The lowest energy per electron in the attractive Hubbard model on a chain with 8-rings and four sites per cell

Spin-½ electrons move on an infinite one-dimensional lattice with sites A, B, C and D in each cell. Each cell's bonds, with the far end's cell offset in brackets, are of three types:
  α: A–D, B–C
  β: B–D
  γ: A–A(1), C–C(1)
Coordination numbers are 3 for A and C, and 2 for B and D.

  H = −Σ_bonds t T_ij + Σ_sites U d_i,

with T_ij = Σ_σ (c†_iσ c_jσ + h.c.), n_i = n_i↑ + n_i↓ and d_i = n_i↑ n_i↓. Here t = 1 and U = −1. What is the least x = x_c for which H + xN ≥ 0 at every electron number N? Then −x_c is the infimum of the energy per electron.

Bounds are rounded outwards (lower ones down, upper ones up), and Lanczos's values of Δ up. Percentages come from the printed bounds.

A lower bound on x_c. A pair of energy Δ shows that x_c ≥ −Δ/2. At wave number k the one-electron levels solve ε⁴ + (4 cos k)ε³ − (1 − 2 cos 2k)ε² − (8 cos k)ε − 1 − 2 cos 2k = 0. Apply 2 c†_A↑ c†_A↓ + c†_B↑ c†_B↓ + 2 c†_C↑ c†_C↓ + c†_D↑ c†_D↓, summed over the cells R with phase exp(ikR) at k = 0, to the empty lattice. Lanczos's recursion from this state has the diagonal elements −1, 0, −2/937, ≈−0.0081819, ≈0.0018004 and squared couplings 10.8, 937/135, ≈6.7747, ≈8.1377. Numbers marked ≈ are rounded from exact fractions, which the later steps use. Two vectors give Δ = −0.5 − √(0.25 + 10.8) ≤ −3.8241, and further ones −4.5584, −4.8370 and −5.0083.
A larger basis has every configuration, up to translation, that H reaches in a few steps from a pair within one site. With 152 of them, the lowest Δ is about −5.175 at k = 0, −5.085 at π/6, −4.838 at π/3, −4.493 at π/2, −4.163 at 2π/3, −4.018 at 5π/6 and −3.977 at π. At k = 0 the proved bounds are:
steps | configurations | x_c is at least
1 | 14 | 1.9142
2 | 30 | 2.2849
3 | 56 | 2.4229
4 | 88 | 2.5087
6 | 152 | 2.5872
9 | 248 | 2.6184
12 | 344 | 2.6262
One electron at k = 0 has energy at most −2.6180, so x_c ≥ 2.618, which is no better.

An upper bound. Spread the terms of one cell of H + xN over equivalent places in a cluster operator h, or in several (I, II, …). The whole is then a positive sum of symmetric copies of these, so if the empty state is lowest in each, it is an exact ground state. The table has the least x for which this was proved, with each type of term's total shared equally and with the shares optimized. In equal sharing, each of several clusters counts once for every symmetric copy that it has per cell. The equivalent sites are A ~ C and B ~ D. Sites are named by position, so B1 is site B of cell 1.
row | sites | bonds | equal weights | optimized | excess over 2.6262 | seconds
(a) | B0 D0; A0 D0; A0 A1 | 1β; 1α; 1γ | 3.261 | 2.846 | 8.4% | <0.1
(b) | A0 B0 D0; A0 D0 A1 | 1α 1β; 1α 1γ | 3.131 | 2.810 | 7.0% | 0.2
(c) | A0 B0 D0 A1 | 1α 1β 1γ | 3.110 | 2.787 | 6.1% | <0.1
(d) | A0 B0 C0 D0 A1 | 2α 1β 1γ | 3.496 | 2.754 | 4.9% | 0.1
(e) | A0 A1 B1 D1 A2 | 1α 1β 2γ | 3.517 | 2.744 | 4.5% | 0.1
(f) | A0 B0 C0 D0 A1 C1 | 2α 1β 2γ | 2.809 | 2.746 | 4.6% | 0.2
(g) | A0 A1 B1 C1 D1 A2 | 2α 1β 2γ | 3.387 | 2.721 | 3.6% | 0.4
(h) | A0 B0 C0 D0 A1 B1 C1 | 3α 1β 2γ | 2.858 | 2.735 | 4.1% | 2
(i) | A0 A1 B1 D1 A2 D2 A3 | 2α 1β 3γ | 3.190 | 2.714 | 3.3% | 1
(j) | A0 B0 C0 D0 A1 B1 C1 D1 | 4α 2β 2γ | 2.731 | 2.731 | 4.0% | 3

Row (a), with sites numbered from 1 as listed, has bonds β 12 in I, α 12 in II and γ 12 in III. At x = 2.85, take
  h on I = −T_12 + 2.005(n_1 + n_2)/2.
  h on II = −2 T_12 + 0.266 d_1 − 2 d_2 + 1.087 n_1 + 3.695 n_2.
  h on III = −2 T_12 − 2.266(d_1 + d_2)/2 + 4.613(n_1 + n_2)/2.
With 1, 2, … electrons the lowest levels are all positive: about 0.003, 0.005, 2.01, 4.01 on I; 0.003, 0.007, 4.30, 7.83 on II; 0.31, 0.007, 3.79, 6.96 on III. So x_c ≤ 2.85. The table's 2.846 has a separate certificate, not shown, with less rounded coefficients.

Row (b) has bonds α 13, β 23 in I and α 12, γ 13 in II. At x = 2.81, take
  h on I = −0.206 T_13 − T_23 + 0.042 d_1 − 0.172 d_2 − 0.347 d_3 + 0.096 n_1 + 1.028 n_2 + 1.419 n_3.
  h on II = −1.794 T_12 − 2 T_13 − 1.784 d_1 − 0.258 d_3 − 1.481 d_2 + 3.609 n_1 + 1.915 n_3 + 3.173 n_2.
The levels are all positive: about 0.0006, 0.001, 0.26, 0.50, 2.63, 4.61 on I; 0.20, 0.001, 2.44, 4.34, 9.43, 13.87 on II. So x_c ≤ 2.81.

Row (d) has bonds α 14 23, β 24, γ 15. At x = 2.76, take
  h = −1.455 T_14 − 0.545 T_23 − T_24 − 2 T_15 − 1.476 d_1 + 0.152 d_3 − 0.676 d_5 − 0.608 d_2 − 1.392 d_4 + 3.202 n_1 + 0.213 n_3 + 2.105 n_5 + 1.946 n_2 + 3.574 n_4.
The levels are all positive: about 0.004, 0.009, 0.10, 0.27, 1.84, 3.15, 6.22, 8.94, 13.77, 18.08. So x_c ≤ 2.76. The table's 2.754 has a separate certificate.

Row (g) has bonds α 25 34, β 35, γ 12 26. At x = 2.73, take
  h = −1.686 T_25 − 0.314 T_34 − T_35 − 2(T_12 + T_26)/2 − 0.733(d_1 + d_6)/2 − 1.415 d_2 + 0.148 d_4 − 0.471 d_3 − 1.529 d_5 + 2.068(n_1 + n_6)/2 + 3.285 n_2 + 0.107 n_4 + 1.532 n_3 + 3.928 n_5.
The levels are all positive: about 0.005, 0.01, 0.08, 0.25, 1.17, 1.91, 3.05, 3.95, 6.44, 8.63, 13.58, 17.84. So x_c ≤ 2.73. The table's 2.721 has a separate certificate.

Row (i) is best, and equal weights reach only 2.731. Result: 2.6262 ≤ x_c ≤ 2.714. So no larger complex can lie more than 0.0878 per electron below the best of the trial states. The upper bound comes from row (i), by a separate certificate that is not shown.